Order of two Bloch levels at k = (1/2, 1/2, 0) in a monoclinic lattice with space group P2/m

A particle in the infinite continuum has H = −∇² + V, with

V = 0.3 C₁ + 0.2 C₂ + 0.2 C₃
C₁ = cos x
C₂ = cos z
C₃ = cos y cos z

The coordinates are the phases bᵢ·r of the cell's reciprocal basis, so ∇² = ∂x² + 0.5∂x∂z + 1.25∂y² + 1.5∂z², with energies in units of ħ²b₁²/2m. Reciprocal vectors G = (h, j, l) have integer entries, and |G|² = h² + 0.5hl + 1.25j² + 1.5l².

At Bloch vector k = (1/2, 1/2, 0), sector A is odd under (x, y, z) → (x, −y, z) and (−x, −y, −z). Sector B is even under (x, −y, z), and odd under (−x, −y, −z). Bound their lowest levels, E_A and E_B, and Δ = E_B − E_A.

Bounds are rounded outwards (lower ones down, upper ones up). Percentages, and bounds on Δ for this V, come from the printed numbers.

Term by term, V ≥ v = −(0.3×1 + 0.2×1 + 0.2×1) = −0.7.

Sector A has symmetrized waves of kinetic energy 0.5625, 1.8125, 2.3125, …, of which eleven are needed.

function | kinetic energy t | mean square
f₁ = cos(x/2) sin(y/2) | 0.5625 | 1/4
f₂ = cos(x/2 − z) sin(y/2) | 1.8125 | 1/4
f₃ = cos(x/2 + z) sin(y/2) | 2.3125 | 1/4
f₄ = cos(3x/2) sin(y/2) | 2.5625 | 1/4
f₅ = cos(3x/2 − z) sin(y/2) | 3.3125 | 1/4
f₆ = cos(x/2 − z) sin(3y/2) | 4.3125 | 1/4
f₇ = cos(3x/2 + z) sin(y/2) | 4.8125 | 1/4
f₈ = cos(x/2 + z) sin(3y/2) | 4.8125 | 1/4
f₉ = cos(3x/2 − z) sin(3y/2) | 5.8125 | 1/4
f₁₀ = cos(5x/2) sin(y/2) | 6.5625 | 1/4
f₁₁ = cos(3x/2 + z) sin(3y/2) | 7.3125 | 1/4

C₁f₁ = (1/2) f₁ + (1/2) f₄
C₂f₁ = (1/2) f₂ + (1/2) f₃
C₃f₁ = −(1/4) f₂ − (1/4) f₃ + (1/4) f₆ + (1/4) f₈
Vf₁ = 0.15 f₁ + 0.05 f₂ + 0.05 f₃ + 0.15 f₄ + 0.05 f₆ + 0.05 f₈
C₁f₄ = (1/2) f₁ + (1/2) f₁₀
C₂f₄ = (1/2) f₅ + (1/2) f₇
C₃f₄ = −(1/4) f₅ − (1/4) f₇ + (1/4) f₉ + (1/4) f₁₁
Vf₄ = 0.15 f₁ + 0.05 f₅ + 0.05 f₇ + 0.05 f₉ + 0.15 f₁₀ + 0.05 f₁₁

So f₁ has energy θ = 0.5625 + 0.15 = 0.7125, and squared couplings (after normalization) w₂ = 0.05² = 0.0025, w₃ = 0.05² = 0.0025, w₄ = 0.15² = 0.0225, w₆ = 0.05² = 0.0025 and w₈ = 0.05² = 0.0025. Orthogonal to f₁ and f₄, H ≥ t + v ≥ 1.8125 − 0.7 = 1.1125. So E = 0.6902 is a lower bound if the Schur complement of H − E on f₁ and f₄ is nonnegative. Each other function lowers that by at most the product of its couplings over t + v − E, which leaves 1/4 × [[a, b], [b, c]], with
a = 0.0223 − 0.0025/0.4223 − 0.0025/0.9223 − 0.0025/2.9223 − 0.0025/3.4223 ≥ 0.01208
c = 1.8723 − 0.0025/1.9223 − 0.0025/3.4223 − 0.0025/4.4223 − 0.0225/5.1723 − 0.0025/5.9223 ≥ 1.86493
b = 0.15
As a > 0 and ac ≥ b², E_A ≥ 0.6902. From above, f₁ + u f₄ has energy (0.7125 + 0.3 u + 2.5625 u²)/(1 + u²), and u = −0.081 gives E_A ≤ 0.7005.

Sector B starts at t = 0.5625, 1.8125, 2.3125, …, of which ten are needed.

function | t | mean square
g₁ = sin(x/2) cos(y/2) | 0.5625 | 1/4
g₂ = sin(x/2 − z) cos(y/2) | 1.8125 | 1/4
g₃ = sin(x/2 + z) cos(y/2) | 2.3125 | 1/4
g₄ = sin(3x/2) cos(y/2) | 2.5625 | 1/4
g₅ = sin(x/2) cos(3y/2) | 3.0625 | 1/4
g₆ = sin(3x/2 − z) cos(y/2) | 3.3125 | 1/4
g₇ = sin(x/2 − z) cos(3y/2) | 4.3125 | 1/4
g₈ = sin(x/2 + z) cos(3y/2) | 4.8125 | 1/4
g₉ = sin(x/2 − 2z) cos(y/2) | 6.0625 | 1/4
g₁₀ = sin(x/2 − 2z) cos(3y/2) | 8.5625 | 1/4

C₁g₁ = −(1/2) g₁ + (1/2) g₄
C₂g₁ = (1/2) g₂ + (1/2) g₃
C₃g₁ = (1/4) g₂ + (1/4) g₃ + (1/4) g₇ + (1/4) g₈
Vg₁ = −0.15 g₁ + 0.15 g₂ + 0.15 g₃ + 0.15 g₄ + 0.05 g₇ + 0.05 g₈
C₁g₂ = −(1/2) g₃ + (1/2) g₆
C₂g₂ = (1/2) g₁ + (1/2) g₉
C₃g₂ = (1/4) g₁ + (1/4) g₅ + (1/4) g₉ + (1/4) g₁₀
Vg₂ = 0.15 g₁ − 0.15 g₃ + 0.05 g₅ + 0.15 g₆ + 0.15 g₉ + 0.05 g₁₀

Here θ = 0.5625 − 0.15 = 0.4125, and w₂ = 0.15² = 0.0225, w₃ = 0.15² = 0.0225, w₄ = 0.15² = 0.0225, w₇ = 0.05² = 0.0025 and w₈ = 0.05² = 0.0025. Keeping g₁ and g₂, with E = 0.3583 below 2.3125 − 0.7:
a = 0.0542 − 0.0225/1.2542 − 0.0225/1.5042 − 0.0025/3.2542 − 0.0025/3.7542 ≥ 0.01986
c = 1.4542 − 0.0225/1.2542 − 0.0025/2.0042 − 0.0225/2.2542 − 0.0225/5.0042 − 0.0025/7.5042 ≥ 1.4202
|b| = |0.15 + 0.0225/1.2542| ≤ 0.16794
As a > 0 and ac ≥ b², E_B ≥ 0.3583. From above, g₁ + u g₂ has energy (0.4125 + 0.3 u + 1.8125 u²)/(1 + u²), and u = −0.11 gives E_B ≤ 0.3967.

So far −0.3422 ≤ Δ ≤ −0.2935, which already puts B lower. Now let P project on a sector's n functions of least kinetic energy, listed above or not. Ritz's upper bound ignores the rest. Schur's lower bound keeps the couplings to them, but lowers V to −0.7 among them. Aronszajn's lowers W = V + 0.7 ≥ 0 to WP(PWP)⁻¹PW, and also bounds the second level, which Temple's inequality needs.

sector | n | Ritz (upper) | Schur | Aronszajn | Temple | (upper − best lower)/splitting | time
A | 1 | 0.713 | 0.683 | 0.684 | 0.632 | 8.9% | 7 ms
A | 3 | 0.710 | 0.688 | 0.688 | 0.682 | 6.8% | 5 ms
A | 7 | 0.69629 | 0.69555 | 0.69556 | 0.69385 | 0.22% | 4 ms
A | 16 | 0.6956813 | 0.6956728 | 0.6956728 | 0.6956299 | 0.0026% | 5 ms
A | 36 | 0.69567373 | 0.69567366 | 0.69567366 | 0.69567295 | 2.2×10⁻⁵% | 6 ms
B | 1 | 0.413 | 0.348 | 0.355 | 0.316 | 18% | 4 ms
B | 3 | 0.383 | 0.365 | 0.366 | 0.362 | 5.2% | 4 ms
B | 7 | 0.37144 | 0.37044 | 0.37047 | 0.36865 | 0.30% | 4 ms
B | 16 | 0.370604 | 0.370588 | 0.370588 | 0.370524 | 0.0049% | 4 ms
B | 36 | 0.37058997 | 0.37058987 | 0.37058987 | 0.37058906 | 3.1×10⁻⁵% | 6 ms

Hence −0.32508386 ≤ Δ ≤ −0.32508369, and B is lower. Among all the levels at this k (uncertified), E_A is band 4 and E_B is band 1.

First-order perturbation theory gives Δ = −0.3. Second order gives 0.7125 − 0.0025/1.25 − 0.0025/1.75 − 0.0225/2 − 0.0025/3.75 − 0.0025/4.25 ≈ 0.696567 for A, which is provably too high, by about 0.27% of |Δ|. For B it gives 0.4125 − 0.0225/1.25 − 0.0225/1.75 − 0.0225/2 − 0.0025/3.75 − 0.0025/4.25 ≈ 0.369138, which is provably too low, by about 0.45% of |Δ|.

With λV in place of V, the two unrounded second-order sums predict Δ ≈ −0.3 λ − 0.02743 λ².

λ | predicted | certified Δ
−1 | 0.273 | [0.271, 0.272]
0.25 | −0.0767 | [−0.0767, −0.0766]
0.5 | −0.157 | [−0.157, −0.156]
1 | −0.327 | [−0.326, −0.325]
2 | −0.710 | [−0.689, −0.688]
4 | −1.64 | [−1.45, −1.44]